Proving the ground-state spin of a seven-site cluster with 13 bonds as the repulsion varies

The seven sites have one orbital each, and the 13 bonds are 1–2–3–4–5–6, 1–4, 1–5, 1–7, 2–4, 2–5, 3–5, 4–6 and 4–7. The Hamiltonian is H = −t Σ hᵢⱼ + U Σ nᵢ↑nᵢ↓, where hᵢⱼ = Σσ (c†ᵢσ cⱼσ + h.c.) hops along a bond. Here t = −1, so energies are in units of |t|.

E(S) is the finite model's lowest energy with four electrons and total spin S. Which spin is lowest at each point of 8 ≤ U ≤ 24?

Lower bounds are rounded down, intervals where the spin is proved are rounded inwards, and those that contain a crossing outwards. Percentages come from the printed intervals.

The one-electron levels are −2, −1.725, −1.175, −0.383, 0.392, 0.805 and 4.086, so four free electrons close a shell below a gap of 0.550. Values on a grid prove nothing in between, but each E is a minimum of functions linear in U, and so is concave. It therefore lies above the chord through any two lower bounds, between their points, and below the straight line ⟨H(U)⟩ of any one trial state, whose slope is that state's number of doubly occupied sites. The lower bounds below come from verified Cholesky factorizations (the numbers of multiplets are 196 for S = 0 and 210 for S = 1; 0.2 s in all), and the lines from the lowest state at each point, rounded upwards.

U | E(0) ≥ | line above E(0) | E(1) ≥ | line above E(1) | other spins ≥
8 | −5.7190 | −6.1823 + 0.058U | −5.6559 | −5.9922 + 0.0421U | −5.2828
12 | −5.5562 | −5.8979 + 0.0285U | −5.5375 | −5.7866 + 0.0208U | −5.2828
14 | −5.5068 | −5.8072 + 0.0215U | −5.5014 | −5.7209 + 0.0157U | −5.2828
16 | −5.4689 | −5.7365 + 0.0168U | −5.4736 | −5.6696 + 0.0123U | −5.2828
24 | −5.3778 | −5.5634 + 0.0078U | −5.4068 | −5.5432 + 0.0057U | −5.2828

The lines above E(1) from U = 16 and 24 meet at U ≈ 19.152, at a height of −5.4340. The nearest rival chord, under E(0), is at −5.4330 there and clears both ends too, so S = 1 on that whole interval. Between U = 14 and 16, the chord under E(1) minus the line −5.8072 + 0.0215U above E(0) goes from 0.0048 to −0.0104, which gives S = 0 from 14 up to 14.63. Between U = 16 and 14, the chord under E(0) minus the line −5.6696 + 0.0123U above E(1) goes from 0.0039 to −0.0094, which gives S = 1 from 16 down to 15.42. The points were chosen one at a time, each near the middle of a long stretch that was still open. Using every interval's chords and the lines from its two ends, they decide this much:

point added | proved | share of the range left open
8 and 24 | S = 0 on (8, 9.47); S = 1 on (22.17, 24) | 79%
16 | S = 0 on (8, 9.77); S = 1 on (15.8, 24) | 38%
12 | S = 0 on (8, 13.46); S = 1 on (15.6, 24) | 13%
14 | S = 0 on (8, 14.63); S = 1 on (15.42, 24) | 4.9%

The singlet and the triplet cross somewhere in 14.63 ≤ U ≤ 15.42. At U = 16 their lines' slopes are 0.0168 and 0.0123, so raising U favours the triplet.